How much charge puts CH⁶⁺'s 5gγ level at −0.78125?

An electron in ℝ³ has H = −½Δ − λ(6/r_A + 1/r_B) in atomic units, with A and B fixed 4 apart. 5gγ is the lowest level with axial angular momentum 4. We enclose the coupling λ at which its energy is −0.78125.

Bounds are rounded outwards (lower ones down, upper ones up), and the denominator ⟨P·WP⟩ is rounded down. Gaps come from the printed bounds.

Put ξ = (r_A+r_B)/4, η = (r_B−r_A)/4 and ψ = (x+iy)⁴e^(−2.5ξ)P(ξ,η), with AB along z. Times 2r_Ar_B, the equation becomes LP = λWP, with W = 28ξ + 20η ≥ 8 and
LP = −(ξ²−1)(P_ξξ − 5P_ξ) − 10ξ(P_ξ − 2.5P) − (1−η²)(P_ηη − 6.25P) + 10ηP_η.
L is symmetric for the weight [(ξ²−1)(1−η²)]⁴e^(−5ξ), under which ξ and η are independent, with ⟨ξ⟩ = 8359/3630, ⟨ξ²⟩ = 10174/1815, ⟨η²⟩ = 1/11, ⟨η⁴⟩ = 3/143, ⟨η⁶⟩ = 1/143, ⟨η⁸⟩ = 7/2431 and ⟨η¹⁰⟩ = 63/46189.

λ is the lowest eigenvalue of this problem, and Temple's bound needs a floor ρ under the second. The values of 1/λ are the eigenvalues of the attraction relative to −½Δ + 0.78125. For one charge Z they are (4/5)Z times 1/5 (once), 1/6, 1/7, …, from hydrogen's levels at m = 4. By Weyl's inequality, the sum's second is at most A's second plus B's first. So 1/λ₂ ≤ (24/5)(1/6) + (4/5)(1/5), and ρ = 25/24 will do. Adding the two top ones already gives λ ≥ 25/28.

L acts as
L(1) = 6.25 + 25ξ − 6.25η²,
L(η) = 16.25η + 25ξη − 6.25η³,
L(η²) = −2 + 28.25η² + 25ξη² − 6.25η⁴,
L(η³) = −6η + 42.25η³ + 25ξη³ − 6.25η⁵,
so P = 1 + 2η + 2η² + η³ has LP = 2.25 + 25ξ + 26.5η + 50ξη + 50.25η² + 50ξη² + 29.75η³ + 25ξη³ − 12.5η⁴ − 6.25η⁵ and WP = 28ξ + 20η + 56ξη + 40η² + 56ξη² + 40η³ + 28ξη³ + 20η⁴.
Then ⟨P·LP⟩/⟨P·WP⟩ ≈ 125.125/134.669, the mean, is between 0.9291 and 0.9292, so λ ≤ 0.9292. The residual f = LP − 0.93WP is
2.25 − 1.04ξ + 7.9η − 2.08ξη + 13.05η² − 2.08ξη² − 7.45η³ − 1.04ξη³ − 31.1η⁴ − 6.25η⁵.
Averaged over η, f² is about 11.370 − 9.2302ξ + 2.0573ξ², and its exact coefficients give ⟨f²⟩ ≤ 1.65. The variance is at most ⟨f²/W⟩/⟨P·WP⟩, and W ≥ 8 puts that under 1.65/(8×134.669) ≤ 0.00154. Temple's bound, mean − variance/(ρ − mean), is λ ≥ 0.9291 − 0.00154/(25/24 − 0.9292) ≥ 0.915.

Goerisch's device recovers what W ≥ 8 wastes: for any polynomial w, ⟨f²/W⟩ ≤ 2⟨fw⟩ − ⟨Ww²⟩ + ⟨(f−Ww)²⟩/8. From 0.207 at w = 0, the best w of degrees (0,1) in ξ and η gives 0.201 (λ ≥ 0.9158), (1,2) gives 0.107 (λ ≥ 0.9220), (1,4) gives 0.0284 (λ ≥ 0.9272), (2,6) gives 0.0233 (λ ≥ 0.9275) and (4,8) gives 0.0227 (λ ≥ 0.9276).

At w = 0, dropping any term but the 1 from 1 + 2η + 2η² + η³ leaves only λ ≤ 0.975 without 2η, [0.420, 0.944] without 2η² and [0.871, 0.931] without η³.

Lehmann's method maximizes Temple's bound over all P of given degrees in ξ and η, still with ρ = 25/24. The small w has the same degrees as P, and the large w, which the gap refers to, one more in ξ and two more in η. Each row raises whichever degree turns out to help more.
degrees | λ ≥ (small w) | λ ≥ (large w) | λ ≤ | gap/λ | time
(0,0) | none | 0.810 | 0.981 | 18% | 2 ms
(0,1) | 0.824 | 0.912 | 0.939 | 2.9% | 3 ms
(0,2) | 0.9076 | 0.9246 | 0.9302 | 0.60% | 4 ms
(0,3) | 0.9215 | 0.9274 | 0.9290 | 0.17% | 6 ms
(1,3) | 0.92685 | 0.92804 | 0.92865 | 0.066% | 20 ms
(1,4) | 0.928179 | 0.928462 | 0.928553 | 0.0098% | 30 ms
(1,5) | 0.928346 | 0.928500 | 0.928548 | 0.0052% | 40 ms
(2,5) | 0.9285134 | 0.9285344 | 0.9285408 | 0.00069% | 90 ms
(3,5) | 0.9285278 | 0.9285377 | 0.9285405 | 0.00030% | 0.2 s

By scaling, charges 6 and 1 at the distance 4λ have the energy (−0.78125)/λ². By the virial theorem, distance times energy falls as they part, so CH⁶⁺ at 4 has 5gγ below (−0.78125)/0.928541 ≤ −0.8413.